A moment hierarchy for Ni₁₀Cu₅ as a rectified pentagonal prism

Sites 1, 3, 5, 6, 8, 9, 10, 12, 13, 15 are Ni²⁺ (s = 1); sites 2, 4, 7, 11, 14 are Cu²⁺ (s = 1/2). H = Σ J Sᵢ·Sⱼ over 30 bonds (model values, cm⁻¹):
J = 60 on the path 1–2–…–5, 1–7, 2–5, 2–6, 4–10, 4–12, 6–7, 7–8, 7–15, 8–14, 9–11, 9–14, 10–11, 11–12, 11–13, 13–14, 14–15
J = 10 on 1–3, 1–15, 3–12, 5–6, 5–10, 6–8, 8–9, 9–10, 12–13, 13–15
It has 1,889,568 states and 20 site symmetries. Enclose its ground-state energy E₀.

Bounds, including those in the coupled state's steps, are rounded outwards (lower ones down, upper ones up). Gaps and percentages come from the printed bounds.

Luttinger–Tisza. As a matrix, J + diag(μ) ⪰ 0 for μ = 53.5 on {1,3,5,6,8,9,10,12,13,15} and 391.9 on {2,4,7,11,14}. Then H + ½Σ μSᵢ² is a sum of squares, and E₀ ≥ −½Σ μ s(s+1) = −½(10×53.5×2 + 5×391.9×0.75) ≥ −1269.82. With s² instead, unentangled states have ⟨H⟩ ≥ −512.44.

Or split H into solvable pieces and their symmetry images, and add up the minima. S(A) sums the spins on the sites A:
  50 S₂·S(1,3,5,6) ≥ −50×(1/2)×(4 + 1) = −125 [5 images]
  5 S(1,2,3)² ≥ 5×(1/2)×(3/2) = 3.75 [10 images]
Pairs in several pieces get their full J: 50 + 10 = 60 on 1–2 (and pairs equivalent by symmetry). Subtract the squares' s(s+1) terms, 50×0.75 + 100×2 = 237.5. So E₀ ≥ −5×125 + 10×3.75 − 237.5 = −825. Luttinger–Tisza's optimum would make 50 S₂·S(1,3,5,6) ≈ −245, below its minimum.

From above, couple spins of sizes a and b to c (a ⊗ b → c), step by step. In a coupled state Sᵢ acts as gᵢS(A) (projection theorem), with g = 1 at first. Joining A to B adds the energy K times the product S(A)·S(B), where K = Σ J gᵢgⱼ over the bonds between them:
  Align S(1,6,8,15) to 4: g = 1/4, inner bonds 2×10×1 = 20.
  Align S(3,5) to 2: g = 1/2.
  Align S(4,14) to 1: g = 1/2.
  Align S(9,10,12,13) to 4: g = 1/4, inner bonds 2×10×1 = 20.
  S(1,6,8,15) with S₇, 4 ⊗ 1/2 → 7/2: product (15.75 − 20 − 0.75)/2 = −2.5, K = 4×60×(1/4) = 60, energy −150; g scales by (20 − 2.5)/15.75 = 10/9 and −1/9.
  S(1,6,7,8,15) with S(3,5), 7/2 ⊗ 2 → 11/2: product (35.75 − 15.75 − 6)/2 = 7, K = 2×10×(5/18)×(1/2) = 25/9, energy 175/9; g scales by (15.75 + 7)/35.75 = 7/11 and 4/11.
  S(1,3,5,6,7,8,15) with S₂, 11/2 ⊗ 1/2 → 5: product (30 − 35.75 − 0.75)/2 = −3.25, K = 2×60×(35/198) + 2×60×(2/11) = 1420/33, energy −4615/33; g scales by (35.75 − 3.25)/30 = 13/12 and −1/12.
  S(9,10,12,13) with S₁₁, 4 ⊗ 1/2 → 7/2: product (15.75 − 20 − 0.75)/2 = −2.5, K = 4×60×(1/4) = 60, energy −150; g scales by (20 − 2.5)/15.75 = 10/9 and −1/9.
  S(1,2,3,5,6,7,8,15) with S(9…13), 5 ⊗ 7/2 → 17/2: product (80.75 − 30 − 15.75)/2 = 17.5, K = 2×10×(13/66)×(5/18) + 2×10×(455/2376)×(5/18) < 2.1582, energy < 37.77; g scales by (30 + 17.5)/80.75 = 10/17 and 7/17.
  S(1,2,3,5…13,15) with S(4,14), 17/2 ⊗ 1 → 15/2: product (63.75 − 80.75 − 2)/2 = −9.5, K = 2×60×(65/561)×(1/2) + 2×60×(2275/20196)×(1/2) + 4×60×(35/306)×(1/2) > 27.436, energy < −260.64.
So E₀ ≤ 2×20 − 2×150 + 175/9 − 4615/33 + 37.77 − 260.64 < −603.27, with S = 15/2.

Matrix-product states of spin 15/2 keeping 10 and 30 multiplets (0.9 s) certify E₀ ≤ −647.154 and −647.160. From below, minimize ⟨H⟩ over moments that obey ⟨O†O⟩ ≥ 0 for O in a growing span of operators, and two commutator conditions that any ground state meets. Quadratics are Sᵢ·Sⱼ, Sᵢ×Sⱼ and the symmetric traceless tensors SᵢᵃSⱼᵇ (also with i = j). Gaps are relative to the best trial energy, −647.160:
  the identity and the 15 spins, which is Luttinger–Tisza with the best μ (10 moments, <0.1 s): E₀ ≥ −1269.70, gap 96.2%
  + quadratics on the 30 bonds (100 moments, 0.2 s): E₀ ≥ −671.97, gap 3.8%
  + quadratics on 80 pairs within distance 2 (295 moments, 0.6 s): E₀ ≥ −648.62, gap 0.23%
  + quadratics on all 105 pairs (305 moments, 0.8 s): E₀ ≥ −648.52, gap 0.21%
  + ⟨[H, Sᵢ·Sⱼ×Sₖ]⟩ = 0 (305 moments, 0.6 s): E₀ ≥ −648.35, gap 0.18%
  + ⟨[O†, [H, O]]⟩ ≥ 0 (305 moments, 2 s): E₀ ≥ −647.92, gap 0.12%
  + Sᵢ(Sⱼ·Sₖ) and Sᵢ·Sⱼ×Sₖ on connected sites (1747 moments, 10 s): E₀ ≥ −647.230, gap 0.011%
So −43.1487 ≤ E₀/15 ≤ −43.1440. Entanglement gains at least −512.44 + 647.16 = 134.72 cm⁻¹, and the enclosure's width, 0.07, is 0.052% of that.

The quadratics gain 621.18 in reaching −648.52. That bound falls to −659.46 (2% of the gain lost) without Sᵢ·Sⱼ, falls to −664.90 (3% of the gain lost) without Sᵢ×Sⱼ and barely changes without the tensors.

Uncertified mean ⟨Sᵢ·Sⱼ⟩ in the last relaxation (trial state in brackets), for 90 of the 105 pairs:
  distance 1: −0.618 (−0.618) on 20 pairs like 1–2, 0.947 (0.948) on 10 pairs like 1–3
  distance 2: −0.379 (−0.379) on 20 pairs like 1–4, 0.949 (0.948) on 10 pairs like 1–5, 0.999 (1.000) on 5 pairs like 1–6, 0.894 (0.894) on 10 pairs like 1–12, 0.201 (0.201) on 5 pairs like 2–4
  distance 3: 0.893 (0.894) on 10 pairs like 1–9
The pieces' gap of 27% arises as the trial state's unrounded correlations give 50 S₂·S(1,3,5,6) ≈ −123.7 against −125 and 5 S(1,2,3)² ≈ 21 against 3.75.

With ⟨H⟩ at most the trial energy, quadratics and commutators certify that in any ground state ⟨Sᵢ·Sⱼ⟩, averaged over the 10 pairs like 1–3, is in [0.897, 0.954], out of [−2, 1]. Likewise 60.3 ≤ S(S+1) ≤ 64, so the total spin is 15/2.